Anticommuting sets for the transverse-field Ising model on an infinite strip of fused hexagons

Each site has a spin ½ with Pauli matrices X, Y, Z, and a string is a product of these. H is the sum of h over all shifts of the site numbers by multiples of 4. Enclose the ground-state energy per cell, e₀, for
  (a) h = 3Z₁Z₂ + 2Z₁Z₃ − 3Z₂Z₄ − 3Z₃Z₅ + 3Z₄Z₆ − 4X₁ − 5X₂ − 5X₃ − 4X₄
  (b) h = 2Z₁Z₂ + 2Z₁Z₃ + 2Z₂Z₄ + 2Z₃Z₅ + 2Z₄Z₆ − X₁ − X₂ − X₃ − X₄

Bounds are rounded outwards (lower ones down, upper ones up). Percentages come from the rounded numbers as printed.

(a) Giving each term its own lowest eigenvalue, e₀ ≥ −32. After averaging the state over shifts, a string and its shifts have the same mean. These terms anticommute:
  Z₁Z₂ with X₁, X₂
  Z₁Z₃ with X₁, X₃
  Z₂Z₄ with X₂, X₄
  Z₃Z₅ with X₃, X₅
  Z₄Z₆ with X₄, X₆
A sum Σ aP of mutually anticommuting strings squares to Σ a², so it is at least −√(Σ a²). Splitting the terms into such groups,
  −4X₁ + 3Z₁Z₂ ≥ −√(16 + 9) = −5
  −5X₂ − 3Z₂Z₄ ≥ −√(25 + 9) = −√34
  −5X₃ − 3Z₃Z₅ ≥ −√(25 + 9) = −√34
  −4X₄ + 3Z₄Z₆ ≥ −√(16 + 9) = −5
  2Z₁Z₃ ≥ −2
and e₀ ≥ −12 − 2√34 ≥ −23.6620.

Putting a = ⟨P⟩ gives Σ⟨P⟩² ≤ 1 on any such set. These inequalities can be added with weights, even where the sets overlap. The weighted sets
  2 × {Z₁Z₂, X₁}
  1 × {Z₁Z₂, X₂}
  1 × {Z₁Z₃, X₁}
  1 × {Z₁Z₃, X₃}
  3 × {Z₂Z₄, X₂}
  3 × {Z₃Z₅, X₃}
  3 × {Z₄Z₆, X₄}
add up to 3⟨Z₁Z₂⟩² + 2⟨Z₁Z₃⟩² + 3⟨Z₂Z₄⟩² + 3⟨Z₃Z₅⟩² + 3⟨Z₄Z₆⟩² + 3⟨X₁⟩² + 4⟨X₂⟩² + 4⟨X₃⟩² + 3⟨X₄⟩² ≤ 14. By Cauchy–Schwarz, with each squared coupling divided by its coefficient in that sum,
  ⟨h⟩² ≤ 14·(9/3 + 4/2 + 9/3 + 9/3 + 9/3 + 16/3 + 25/4 + 25/4 + 16/3) = 1561/3,
so e₀ ≥ −22.8109.

For an upper bound, start from the state with X₁ = X₂ = X₃ = X₄ = 1, repeated every four sites. With c = cos θ and s = sin θ, U = exp(iθG/2) has U†PU = cP + i·sPG if P anticommutes with G. Apply U, with all its repeats, in turn for
  G = Z₄Y₆, c₁ = 24/25, s₁ = −7/25
  G = Y₁Z₂, c₂ = 24/25, s₂ = −7/25
  G = Y₃Z₅, c₃ = 24/25, s₃ = 7/25
Only products of the fixed strings have nonzero means in the starting state, so ⟨Z₁Z₂⟩ = s₂ = −7/25, ⟨Z₁Z₃⟩ = ⟨Z₂Z₄⟩ = 0, ⟨Z₃Z₅⟩ = s₃ = 7/25, ⟨Z₄Z₆⟩ = s₁ = −7/25, ⟨X₁⟩ = c₂c₃ = 576/625, ⟨X₂⟩ = c₁c₂ = 576/625, ⟨X₃⟩ = c₃ = 24/25, ⟨X₄⟩ = c₁ = 24/25. This gives ⟨h⟩ = 3·(−7/25) − 3·(7/25) + 3·(−7/25) − 4·(576/625) − 5·(576/625) − 5·(24/25) − 4·(24/25) = −19.4544.

Hence −22.8109 ≤ e₀ ≤ −19.4544, a gap of 17% of the trial energy's depth below the spectrum's mean (at 0). A ring of 12 sites gives −20.364 (uncertified).

(b) Term by term, e₀ ≥ −14. Grouping the terms,
  −X₁ + 2Z₁Z₂ ≥ −√(1 + 4) = −√5
  −X₂ + 2Z₂Z₄ ≥ −√(1 + 4) = −√5
  −X₃ + 2Z₁Z₃ ≥ −√(1 + 4) = −√5
  −X₄ + 2Z₄Z₆ ≥ −√(1 + 4) = −√5
  2Z₃Z₅ ≥ −2
and e₀ ≥ −2 − 4√5 ≥ −10.9443.

The weighted sets
  2 × {Z₁Z₂, X₁}
  2 × {Z₁Z₂, X₂}
  3 × {Z₁Z₃, X₁}
  1 × {Z₁Z₃, X₃}
  3 × {Z₂Z₄, X₂}
  1 × {Z₂Z₄, X₄}
  4 × {Z₃Z₅, X₃}
  4 × {Z₄Z₆, X₄}
add up to 4⟨Z₁Z₂⟩² + 4⟨Z₁Z₃⟩² + 4⟨Z₂Z₄⟩² + 4⟨Z₃Z₅⟩² + 4⟨Z₄Z₆⟩² + 5⟨X₁⟩² + 5⟨X₂⟩² + 5⟨X₃⟩² + 5⟨X₄⟩² ≤ 20. By Cauchy–Schwarz,
  ⟨h⟩² ≤ 20·(4/4 + 4/4 + 4/4 + 4/4 + 4/4 + 1/5 + 1/5 + 1/5 + 1/5) = 116,
so e₀ ≥ −2√29 ≥ −10.7704.

For an upper bound, take these blocks side by side (unnormalized, with Z = 1 on ↑), repeated every four sites:
  |↑↑⟩ + 7|↑↓⟩ + |↓↓⟩ on sites 1 and 3, with ⟨X₁⟩ = ⟨X₃⟩ = 14/51, ⟨Z₁⟩ = 49/51, ⟨Z₃⟩ = −49/51, ⟨Z₁Z₃⟩ = −47/51
  |↑↑⟩ + 7|↓↑⟩ + |↓↓⟩ on sites 2 and 4, with ⟨X₂⟩ = ⟨X₄⟩ = 14/51, ⟨Z₂⟩ = −49/51, ⟨Z₄⟩ = 49/51, ⟨Z₂Z₄⟩ = −47/51
A term's mean is the product of its parts' means in the blocks. This gives ⟨h⟩ = 2·(49/51)·(−49/51) + 2·(−47/51) + 2·(−47/51) + 2·(−49/51)·(49/51) + 2·(49/51)·(−49/51) − 14/51 − 14/51 − 14/51 − 14/51 = −8950/867 ≤ −10.3229.

Hence −10.7704 ≤ e₀ ≤ −10.3229, a gap of 4.3% of the trial energy's depth below the spectrum's mean (at 0). A ring of 12 sites gives −10.418.